Partition function of an Ising spin glass on a 3×6 cylinder

Spins σ = ±1 on sites a to r have H = −ΣJσσ′ over 33 bonds.
J = 1: am, bh, dp, hn, ij, lr, qr
J = −1: bc, bn, co, de, ef, ek, fr, gh, gm, kl, kq, mn
J = 2: dj, fl, hi, jk, jp, no, op, pq
J = −2: ab, ag, cd, ci, eq, io
Bound ln Z at kT = 2.

Bounds are rounded outwards (lower ones down, upper ones up), and the gaps between them come from the printed numbers.

As a trial state, keep only the tree ab, ag, am, bc, cd, ci, dj, eq, fl, hi, jk, jp, kl, no, op, pq, qr. Correlations multiply along it, with t₁ = tanh(1/2) = 0.4621 and t₂ = tanh(1) = 0.7616, so the other bonds' J⟨σσ⟩ are: bh via ci, t₁t₂²; bn via cdjpo, −t₁t₂⁵; co via djp, t₂⁴; de via jpq, t₂⁴; dp via j, t₂²; ef via qpjkl, −t₁t₂⁵; ek via qpj, t₂⁴; fr via lkjpq, t₁²t₂⁴; gh via abci, −t₁t₂⁴; gm via a, t₁t₂; hn via icdjpo, t₂⁷; ij via cd, t₂³; io via cdjp, −2t₂⁵; kq via jp, −t₂³; lr via kjpq, −t₁²t₂³; mn via abcdjpo, t₁²t₂⁶. Gibbs–Bogoliubov adds (t₁t₂ + t₂² + t₁t₂² + 3t₂⁴ − t₁²t₂³ − t₁t₂⁴ − 2t₂⁵ + t₁²t₂⁴ − 2t₁t₂⁵ + t₂⁷ + t₁²t₂⁶)/T to 18 ln 2 + 13 ln cosh(1) + 4 ln cosh(1/2), so ln Z ≥ 19.332. Retuning the tree's correlations gives 19.666, with am moving most, to 0.76.

If a random tree contains each bond with probability ρ, then H is the mean of tree models with couplings J/ρ, and convexity bounds ln Z from above. With the two trees
ab, bc, bn, cd, ci, de, ef, eq, gh, gm, hn, ij, jp, kq, lr, no, qr
ag, am, bh, co, dj, dp, ek, fl, fr, hi, io, jk, kl, mn, no, op, pq
equally likely, ln Z ≤ 18 ln 2 + (13/2) ln cosh(2) + (21/2) ln cosh(1) ≤ 25.644. Weighting all spanning trees by Π|J| makes ρ = |J| times the effective resistance: it runs from about 0.31 on dp to about 0.71 on ab. The unrounded values give 25.422.

Any n sites can hold Σρ ≤ n − 1, and within that limit the best ρ evens out |J|/ρ. Taking the densest part each time, and then contracting it, gives the bonds among c, d, e, i, j, k, o, p, q, with Σ|J| = 24 for eight tree bonds; then ab, ag, am, bc, bh, bn, gh, gm, hi, hn, mn, no, with Σ|J| = 16 for six tree bonds; then the rest, with Σ|J| = 7 for three tree bonds. So ln Z ≤ 18 ln 2 + 8 ln cosh(3/2) + 6 ln cosh(4/3) + 3 ln cosh(7/6) ≤ 25.263, whatever the signs.

Splitting Z by the relative signs of some spins merges them into one, which feels the sum of their fields. Each line bounds one branch's ln Z with its own best ρ, after any constant ΣJσσ′/T among the merged spins.
c = o: field −b − 2d − 4i + 2n + 2p; −1/2 + 17 ln 2 + ln cosh(2) + 3 ln cosh(5/3) + 3 ln cosh(3/2) + 6 ln cosh(4/3) + 3 ln cosh(7/6) ≤ 24.143
c = −o: field −b − 2d − 2n − 2p; 1/2 + 17 ln 2 + 6 ln cosh(3/2) + 7 ln cosh(17/14) + 3 ln cosh(7/6) ≤ 23.354
c = o = j: field −b − 3i + 2k + 2n + 4p; −1/2 + 16 ln 2 + ln cosh(2) + ln cosh(3/2) + 9 ln cosh(4/3) + 3 ln cosh(7/6) + ln cosh(1) ≤ 21.2691
c = o = −j: field −b − 4d − 5i − 2k + 2n; −1/2 + 16 ln 2 + ln cosh(5/2) + ln cosh(2) + 6 ln cosh(4/3) + 4 ln cosh(5/4) + 3 ln cosh(7/6) ≤ 22.2143
c = −o = j: field −b + i + 2k − 2n; 1/2 + 16 ln 2 + 7 ln cosh(17/14) + 5 ln cosh(11/10) + 3 ln cosh(1) ≤ 19.6908
c = −o = −j: field −b − 4d − i − 2k − 2n − 4p; 1/2 + 16 ln 2 + 2 ln cosh(9/4) + 3 ln cosh(3/2) + 7 ln cosh(17/14) + 3 ln cosh(7/6) ≤ 23.2302
The table sums Z over these branches and those of further splits, giving each its own retuned tree for the lower bound. The spins are picked greedily for the upper bound, in an untimed search. Gaps are relative to ln Z − 18 ln 2, which by enumeration is 7.691.
spins merged | ln Z ≥ | ln Z ≤ | gap | time
co | 19.708 | 24.518 | 63% | 0.2 s
coj | 19.709 | 23.657 | 51% | 0.3 s
cojn | 19.831 | 23.235 | 44% | 0.6 s
cojnh | 19.859 | 22.804 | 38% | 1 s
cojnha | 19.935 | 22.051 | 28% | 2 s
cojnhaq | 20.024 | 21.604 | 21% | 3 s
cojnhaqe | 20.041 | 21.217 | 15% | 5 s

Of six rings of 3 bonds, bhn, cio, ekq and flr are frustrated; of 15 rings of 4 bonds, 9 are frustrated. Enumeration gives the levels −33 (×4), −31 (×12), −29 (×40), −27 (×146), … and ln Z = 20.168. Bethe's choice ρ = 1 gives 20.832. At other temperatures, without branching, ln Z is bounded as follows.
T | tree ≥ | exact | reweighted ≤
8 | 12.92 | 13.05 | 13.48
4 | 14.31 | 14.68 | 16.28
1 | 34.75 | 34.93 | 47.77
1/2 | 67.42 | 67.44 | 94.70